Bosons with attraction between neighbours on the two-leg ladder at filling 1

Each site of the infinite two-leg ladder holds any number of bosons, n = b†b. A site has 2 leg bonds and 1 rung bond.
H = −Σ_leg K_ij − ¼ Σ_rung K_ij − (2/3) Σ_leg n_i n_j − (1/6) Σ_rung n_i n_j + Σ u_i, with K_ij = b_i†b_j + h.c. and u = 4n(n − 1).
Bound e, the lowest energy per site at mean density ⟨n⟩ = 1.

Bounds and percentage ranges are rounded outwards (lower ends down, upper ends up). Gaps and other percentages come from the printed numbers.

Anderson's bound writes H as a sum of overlapping cluster Hamiltonians h, each at least its lowest level. Single bonds need no chemical potential here. Each h conserves N = Σ n, so small N can be diagonalized (levels at or near the minimum are rounded down, to certified floors). For the tail of large N, h is bounded by a sum of one-site floors, since ±K_ij ≤ n_i + n_j, and 2n_i n_j ≤ n_i² + n_j².
A leg bond has h = −K₁₂ − (2/3)n₁n₂ + (4/9)(u₁ + u₂). On |1, 1⟩, |2, 0⟩ (symmetrized) it is [−2/3, −2; −2, 32/9]. For N = 0…2 the lowest levels are 0, −1, −1.4637. For whole n the floor is (13/9)n² − (25/9)n ≥ 1.6n − 134/45 on each end, so h ≥ 1.6N − 268/45, which is at least −1.1556 from N = 3 on.
A rung bond has 1/4 times the h of a leg bond.
So e ≥ −1.4637 + 1/2 × (−0.366) ≥ −1.647.

Trial states bound e from above. The best Gutzwiller product of one-site states that was found has probabilities P(0), P(1), … ≈ 0.113, 0.777, 0.108, 0.002, <0.001, … with |⟨b⟩| = 0.73. From its unrounded amplitudes, on-site energy 0.9221, neighbours' interaction −0.75 and hopping −1.2117 give e ≤ −1.039. Products of clusters of 2 sites, holding 1/2 of the leg bonds, give −1.101. A pair gas starts from n = 1 everywhere, with energy −0.75. Exciting a bond to (|2, 0⟩ + |0, 2⟩)/√2 costs Δ = 26/3 and 49/6, with matrix element τ = 2 and 1/2 on leg and rung bonds. Let ψ be the square root of a distribution that excites disjoint bonds with weight y² each, y = 0.2 and 0.051. As ψ ≥ 0 and no off-diagonal element of H is positive, other hops can be dropped, and a bond that is excited with probability w adds at most w(Δ − 2τ/y). The monomer–dimer recursion gives w ≥ 0.03560 and 0.002237. With 1 and 1/2 bonds per site that adds at most −0.416, so e ≤ −1.166. Matrix-product states of bond dimension 2, 4, 8 and 12 give −1.102, −1.181, −1.233 and −1.244.

In the table, a cluster's bonds first have equal weights within a class, each with its share of its ends. Then each u, n, K_ij and n_i n_j gets its own weight. The chemical potential is optimized for every entry. Sectors up to the listed N are certified one by one, on symmetric states, which hold the lowest level by Perron–Frobenius. A star is all the bonds at one site. A double star is a bond and every bond that touches it. 'With all neighbours' adds every adjacent site, and all bonds among them. A ball of radius 2 has the sites within two steps of one, and their bonds. An asterisk means that the tail's floor is reached, so a higher N could do better. Gaps from the reweighted bounds to −1.244 are relative to T = 1.04, the size of the hopping energy in the matrix-product state.
clusters | sites | N ≤ | states in the largest sector | e ≥ (equal) | e ≥ (reweighted) | gap | seconds
bonds | 2, 2 | 24 | 13 | −1.647 | −1.647 | 39% | 0.1
stars | 4 | 16 | 525 | −1.408 | −1.376* | 13% | 0.8
4-rings | 4 | 8 | 45 | −1.520 | −1.520 | 27% | 0.03
double stars | 6, 6 | 23 | 49140 | −1.373 | −1.315 | 6.8% | 33
two 4-rings on one bond | 6 | 11 | 1120 | −1.376 | −1.350 | 10% | 0.3
bonds with all neighbours | 6, 6 | 23 | 49140 | −1.378 | −1.315* | 6.8% | 36
balls of radius 2 | 8 | 17 | 173547 | −1.332 | −1.289* | 4.3% | 81
4-rings with all neighbours | 8 | 17 | 86526 | −1.332 | −1.296* | 5.0% | 24

For the balls of radius 2, leaving the weights of n, of u or of the bonds unoptimized gives −1.293, −1.326 or −1.319. With all weights free, also making equivalent sites agree on every P(n) up to n = 4 is inconclusive, as that search ended with a weaker bound. Thus −1.289 ≤ e ≤ −1.244, and the Gutzwiller bound is too high by 19% to 25% of T.

With the hopping scaled by s, using reweighted two 4-rings on one bond:
s | e ≥ | Gutzwiller e ≤ | its largest |⟨b⟩|
1/4 | −0.783 (limited by the tail) | −0.750 | 0
1/2 | −0.889 | −0.750 | 0
3/4 | −1.078 | −0.799 | 0.53
5/4 | −1.694 | −1.382 | 0.82
3/2 | −2.092 | −1.779 | 0.86
2 | −2.991 | −2.667 | 0.91
As e is concave in s, the true hopping energy at s = 1 is at least (−2.092 + 1.244)/0.5 = −1.696 and at most (−1.244 + 0.889)/0.5 = −0.71.